A lower bound worked in full for triplet o-benzyne (C₆H₄), (4e, 4o)

The model geometry, chosen for the triplet, is planar C2v, with these bond lengths in Å: C1–C2 1.40; C1–C6, C2–C3 1.38; C3–C4, C5–C6 1.41; C4–C5 1.39; C3–H1, C6–H4 1.09; C4–H2, C5–H3 1.09. Angles: C5–C4–C3 120°, H2–C4–C3 120°, H1–C3–C4 121°. H is the Coulomb Hamiltonian of 4 electrons in the 4 natural orbitals of a ³B₂ CASSCF/cc-pVDZ solution, with 18 inner orbitals (9 a₁, 1 a₂, 1 b₁, 7 b₂) kept full.

Orbitals (C2v labels; main atomic weights):
1 (b₁): π(C1–C2); C1/C2 2p 80%, C4/C5 2p 11%
2 (a₁): in-plane π(C1–C2); C1/C2 2p 83%, C1/C2 2s 13%
3 (b₂): in-plane π*(C1–C2); C1/C2 2p 70%, C1/C2 2s 24%
4 (a₂): π*(C1–C2); C1/C2 2p 79%, C4/C5 2p 14%

With E_pq = Σ_σ a†_pσ a_qσ, and leaving out the constant energy of the nuclei and inner orbitals, H = Σ h_pq E_pq + ½ Σ (pq|rs)(E_pq E_rs − δ_qr E_ps). The integrals below, rounded to whole millihartrees (mEh), define this finite model, whose lower bounds say nothing about the continuum. Those not related to them by permutation symmetry are zero.
h₁₁ = −1479, h₂₂ = −1511, h₃₃ = −1410, h₄₄ = −1189
(11|11) = 381, (22|22) = 443, (33|33) = 460, (44|44) = 405, (11|22) = 369, (11|33) = 360, (11|44) = 384, (22|33) = 441, (22|44) = 388, (33|44) = 383
(12|12) = 15, (13|13) = 16, (14|14) = 97, (23|23) = 160, (24|24) = 19, (34|34) = 29
(12|34) = 17, (13|24) = 16, (14|23) = 93

Enclose its lowest triplet energy E by a trial state and a certificate short enough to check.

Energy bounds are rounded outwards (lower ones down, upper ones up), and floors on eigenvalues and the certificate's constant are rounded down. Gaps come from the printed energies.

The determinant Φ with occupations |2110⟩ and parallel open spins has E₀ = 2h₁₁ + h₂₂ + h₃₃ + (11|11) + 2(11|22) + 2(11|33) + (22|33) − (12|12) − (13|13) − (23|23) = −3790. These orthogonal functions have its spin:
E₄₁²Φ/2, with coupling to Φ (14|14) = 97, lies −2h₁₁ + 2h₄₄ − (11|11) + (44|44) − 2(11|22) − 2(11|33) + 2(22|44) + 2(33|44) + (12|12) + (13|13) − (24|24) − (34|34) = 671 above it
E₂₁E₄₃Φ, with coupling to Φ (12|34) = 17, lies −h₁₁ + h₂₂ − h₃₃ + h₄₄ − (11|11) + (22|22) − 2(11|33) + (11|44) − (22|33) + 2(22|44) + (13|13) − (14|14) + (23|23) − (24|24) = 310 above it
E₃₁E₄₂Φ, with coupling to Φ (13|24) = 16
On Φ and these, H − E₀ has the lower triangle [0; 97, 671; 17, −16, 310; 16, −17, −160, 490]. The coefficients 1, −0.14, −0.09, −0.07 give E ≤ −3790 − 17.1488/1.0326 ≤ −3806.60. Full CI, which is numerically exact, gives E ≤ −3806.636, so the correlation energy E₀ − E is 16.636 mEh.

On 4 electrons, H is a sum over pairs of K = (h + h′)/3 + v, where h and h′ act on the pair's two electrons and v is their repulsion. A triplet has on average 2 singlet and 4 triplet pairs. Each costs at least K's lowest eigenvalue for its spin (the D condition). The normalized pair 11 has 2×(−1479)/3 + 381 = −605.0, and 12 has (−1479 − 1511)/3 + 369 ± 15. Here are K's blocks, as rounded lower triangles, each with a floor on its eigenvalues that was proved by exact elimination.
Singlet 11, 22, 33, 44: [−605.0; 15.0, −564.3; 16.0, 160.0, −480.0; 97.0, 19.0, 29.0, −387.7] ≥ −687.9
Singlet 12, 34: [−612.7; 109.0, −454.3] ≥ −668.3
Singlet 13, 24: [−587.0; 110.0, −493.0] ≥ −659.7
Singlet 14, 23: [−408.3; 33.0, −372.7] ≥ −428.1
Triplet 12, 34: [−642.7; −77.0, −512.3] ≥ −678.4
Triplet 13, 24: [−619.0; −76.0, −531.0] ≥ −662.9
Triplet 14, 23: [−602.3; 1.0, −692.7] ≥ −692.8
So E ≥ −2×687.9 − 4×692.8 = −4147.0, a gap of 2046% of the correlation energy.

Holes give the Q condition. The full shell has the Fock elements F₁₁ = −1479 + 381 + 2×369 − 15 + 2×360 − 16 + 2×384 − 97 = 1000, F₂₂ = −1511 + 443 + 2×369 − 15 + 2×441 − 160 + 2×388 − 19 = 1134, F₃₃ = −1410 + 460 + 2×360 − 16 + 2×441 − 160 + 2×383 − 29 = 1213 and F₄₄ = −1189 + 405 + 2×384 − 97 + 2×388 − 19 + 2×383 − 29 = 1381, and the energy tr(h + F) = −861. Its 4 holes have −F for h and the same repulsion, and form 2 singlet and 4 triplet pairs.
Singlet 11, 22, 33, 44: [−285.7; 15.0, −313.0; 16.0, 160.0, −348.7; 97.0, 19.0, 29.0, −515.7] ≥ −553.7
Singlet 12, 34: [−327.3; 109.0, −452.7] ≥ −515.8
Singlet 13, 24: [−361.7; 110.0, −431.3] ≥ −511.9
Singlet 14, 23: [−312.7; 33.0, −181.3] ≥ −320.6
Triplet 12, 34: [−357.3; −77.0, −510.7] ≥ −542.7
Triplet 13, 24: [−393.7; −76.0, −469.3] ≥ −516.4
Triplet 14, 23: [−506.7; 1.0, −501.3] ≥ −506.9
So E ≥ −861 − 2×553.7 − 4×542.7 = −4139.2, a gap of 1999%.

Subtracting squares first does better. Let γ_pq = ⟨E_pq⟩ and Γ_pq,rs = Σ_στ ⟨a†_pσ a†_qτ a_sτ a_rσ⟩ = Γ_qp,sr = Γ_rs,pq in a real state, so that ⟨H⟩ = Σ h_pq γ_pq + ½ Σ (pr|qs) Γ_pq,rs. ‖B‖² is ⟨B†B⟩ summed over any spin components, P†_pq = a†_p↑a†_q↓ + a†_q↑a†_p↓ (one term if p = q), and σ_pq = a†_p σ a_q with Pauli's matrices.
s₁ = ‖E₁₄ + 0.55E₂₃ + 0.55E₃₂ + 0.18E₄₁‖² = 0.0324γ₁₁ + 0.3025γ₂₂ + 0.3025γ₃₃ + γ₄₄ + 1.0324Γ₁₄,₄₁ + 0.605Γ₂₃,₃₂ + 0.36Γ₁₁,₄₄ + 1.298Γ₁₂,₄₃ + 1.298Γ₁₃,₄₂ + 0.605Γ₂₂,₃₃
s₂ = ‖P†₂₂ + 0.35P†₃₃ + 0.07P†₁₁ + 0.03P†₄₄‖² = 1.1283 − 0.0049γ₁₁ − γ₂₂ − 0.1225γ₃₃ − 0.0009γ₄₄ + 0.00245Γ₁₁,₁₁ + 0.5Γ₂₂,₂₂ + 0.06125Γ₃₃,₃₃ + 0.00045Γ₄₄,₄₄ + 0.07Γ₁₁,₂₂ + 0.0245Γ₁₁,₃₃ + 0.0021Γ₁₁,₄₄ + 0.35Γ₂₂,₃₃ + 0.03Γ₂₂,₄₄ + 0.0105Γ₃₃,₄₄
s₃ = ‖E₃₄ + 0.87E₁₂ + 0.14E₂₁ + 0.11E₄₃‖² = 0.0196γ₁₁ + 0.7569γ₂₂ + 0.0121γ₃₃ + γ₄₄ + 0.7765Γ₁₂,₂₁ + 1.0121Γ₃₄,₄₃ + 0.2436Γ₁₁,₂₂ + 0.4714Γ₁₃,₂₄ + 1.7708Γ₁₄,₂₃ + 0.22Γ₃₃,₄₄
s₄ = ‖P†₂₃‖² = 2 − γ₂₂ − γ₃₃ + Γ₂₃,₂₃ + Γ₂₃,₃₂
s₅ = ‖E₂₄ + 0.97E₁₃ + 0.14E₄₂ + 0.12E₃₁‖² = 0.0144γ₁₁ + 0.0196γ₂₂ + 0.9409γ₃₃ + γ₄₄ + 0.9553Γ₁₃,₃₁ + 1.0196Γ₂₄,₄₂ + 0.2328Γ₁₁,₃₃ + 0.5116Γ₁₂,₃₄ + 1.9736Γ₁₄,₃₂ + 0.28Γ₂₂,₄₄
s₆ = ‖σ₁₄ − 0.17σ₄₁ − 0.1σ₂₃ − 0.09σ₃₂‖² = 0.0867γ₁₁ + 0.0243γ₂₂ + 0.03γ₃₃ + 3γ₄₄ − 2.0578Γ₁₄,₁₄ − 1.0289Γ₁₄,₄₁ − 0.0362Γ₂₃,₂₃ − 0.0181Γ₂₃,₃₂ + 1.02Γ₁₁,₄₄ + 0.292Γ₁₂,₃₄ + 0.146Γ₁₂,₄₃ + 0.3388Γ₁₃,₂₄ + 0.1694Γ₁₃,₄₂ − 0.054Γ₂₂,₃₃
s₇ = ‖P†₁₁ + 0.18P†₄₄ − 0.11P†₂₂ + 0.1P†₃₃‖² = 1.0545 − γ₁₁ − 0.0121γ₂₂ − 0.01γ₃₃ − 0.0324γ₄₄ + 0.5Γ₁₁,₁₁ + 0.00605Γ₂₂,₂₂ + 0.005Γ₃₃,₃₃ + 0.0162Γ₄₄,₄₄ − 0.11Γ₁₁,₂₂ + 0.1Γ₁₁,₃₃ + 0.18Γ₁₁,₄₄ − 0.011Γ₂₂,₃₃ − 0.0198Γ₂₂,₄₄ + 0.018Γ₃₃,₄₄
s₈ = ‖E₁₂ − 0.87E₃₄ + 0.15E₄₃ − 0.13E₂₁‖² = 0.0169γ₁₁ + γ₂₂ + 0.0225γ₃₃ + 0.7569γ₄₄ + 1.0169Γ₁₂,₂₁ + 0.7794Γ₃₄,₄₃ − 0.26Γ₁₁,₂₂ + 0.5262Γ₁₃,₂₄ − 1.779Γ₁₄,₂₃ − 0.261Γ₃₃,₄₄

In ⟨H⟩ − 136.8s₁ − 82.9s₂ − 39s₃ − 65.7s₄ − 34s₅ − 42s₆ − 16s₇ − s₈, these coefficients change:
constant: −1.1283×82.9 − 2×65.7 − 1.0545×16 ≥ −241.81
γ₁₁: −1479 − 0.0324×136.8 + 0.0049×82.9 − 0.0196×39 − 0.0144×34 − 0.0867×42 + 16 − 0.0169×1 ≈ −1471.94
γ₂₂: −1511 − 0.3025×136.8 + 82.9 − 0.7569×39 + 65.7 − 0.0196×34 − 0.0243×42 + 0.0121×16 − 1 ≈ −1435.79
γ₃₃: −1410 − 0.3025×136.8 + 0.1225×82.9 − 0.0121×39 + 65.7 − 0.9409×34 − 0.03×42 + 0.01×16 − 0.0225×1 ≈ −1409.11
γ₄₄: −1189 − 136.8 + 0.0009×82.9 − 39 − 34 − 3×42 + 0.0324×16 − 0.7569×1 ≈ −1524.96
Γ₁₁,₁₁: 190.5 − 0.00245×82.9 − 0.5×16 ≈ 182.3
Γ₁₂,₂₁: 15 − 0.7765×39 − 1.0169×1 ≈ −16.3
Γ₁₃,₃₁: 16 − 0.9553×34 ≈ −16.48
Γ₁₄,₁₄: 384 + 2.0578×42 ≈ 470.43
Γ₁₄,₄₁: 97 − 1.0324×136.8 + 1.0289×42 ≈ −1.02
Γ₂₂,₂₂: 221.5 − 0.5×82.9 − 0.00605×16 ≈ 179.95
Γ₂₃,₂₃: 441 − 65.7 + 0.0362×42 ≈ 376.82
Γ₂₃,₃₂: 160 − 0.605×136.8 − 65.7 + 0.0181×42 ≈ 12.3
Γ₂₄,₄₂: 19 − 1.0196×34 ≈ −15.67
Γ₃₃,₃₃: 230 − 0.06125×82.9 − 0.005×16 ≈ 224.84
Γ₃₄,₄₃: 29 − 1.0121×39 − 0.7794×1 ≈ −11.25
Γ₄₄,₄₄: 202.5 − 0.00045×82.9 − 0.0162×16 ≈ 202.2
Γ₁₁,₂₂: 15 − 0.07×82.9 − 0.2436×39 + 0.11×16 + 0.26×1 ≈ 1.72
Γ₁₁,₃₃: 16 − 0.0245×82.9 − 0.2328×34 − 0.1×16 ≈ 4.45
Γ₁₁,₄₄: 97 − 0.36×136.8 − 0.0021×82.9 − 1.02×42 − 0.18×16 ≈ 1.86
Γ₁₂,₃₄: 32 − 0.5116×34 − 0.292×42 ≈ 2.34
Γ₁₂,₄₃: 186 − 1.298×136.8 − 0.146×42 ≈ 2.3
Γ₁₃,₂₄: 34 − 0.4714×39 − 0.3388×42 − 0.5262×1 ≈ 0.86
Γ₁₃,₄₂: 186 − 1.298×136.8 − 0.1694×42 ≈ 1.32
Γ₁₄,₂₃: 34 − 1.7708×39 + 1.779×1 ≈ −33.28
Γ₁₄,₃₂: 32 − 1.9736×34 ≈ −35.1
Γ₂₂,₃₃: 160 − 0.605×136.8 − 0.35×82.9 + 0.054×42 + 0.011×16 ≈ 50.67
Γ₂₂,₄₄: 19 − 0.03×82.9 − 0.28×34 + 0.0198×16 ≈ 7.31
Γ₃₃,₄₄: 29 − 0.0105×82.9 − 0.22×39 − 0.018×16 + 0.261×1 ≈ 19.52
Sharing each, unrounded, among its equal moments gives new integrals, and a new K.
Singlet 11, 22, 33, 44: [−616.70; 1.72, −597.29; 4.45, 50.67, −489.72; 1.86, 7.31, 19.52, −612.24] ≥ −617.61
Singlet 12, 34: [−616.54; 2.32, −606.28] ≥ −617.05
Singlet 13, 24: [−616.83; 1.09, −614.59] ≥ −617.28
Singlet 14, 23: [−529.56; −34.19, −559.19] ≥ −581.64
Triplet 12, 34: [−583.94; 0.02, −583.77] ≥ −583.95
Triplet 13, 24: [−583.87; −0.23, −583.25] ≥ −583.95
Triplet 14, 23: [−527.52; 0.91, −583.78] ≥ −583.80
So E ≥ −241.81 − 2×617.61 − 4×583.95 = −3812.83, a gap of 37%, and with the short trial state −3812.83 ≤ E ≤ −3806.60.

What each square buys, with the weights optimized afresh each time:
square | E ≥ with those up to it | E ≥ with all but it
s₁ | −3912.5 | −4024
s₂ | −3890.8 | −3858.5
s₃ | −3873.2 | −3851.2
s₄ | −3855.1 | −3868.6
s₅ | −3831.8 | −3843.3
s₆ | −3823.4 | −3828.1
s₇ | −3813.0 | −3823.1
s₈ | −3812.3 | −3813.0

A semidefinite program over all squares of aa, a†a† and a†a (DQG) certifies −3811.37 (a gap of 28%, in 0.06 s). Adding T1 and T2′, the sums of two squares of cubic operators whose three-electron terms cancel, gives −3806.718 (a gap of 0.49%, in 0.2 s).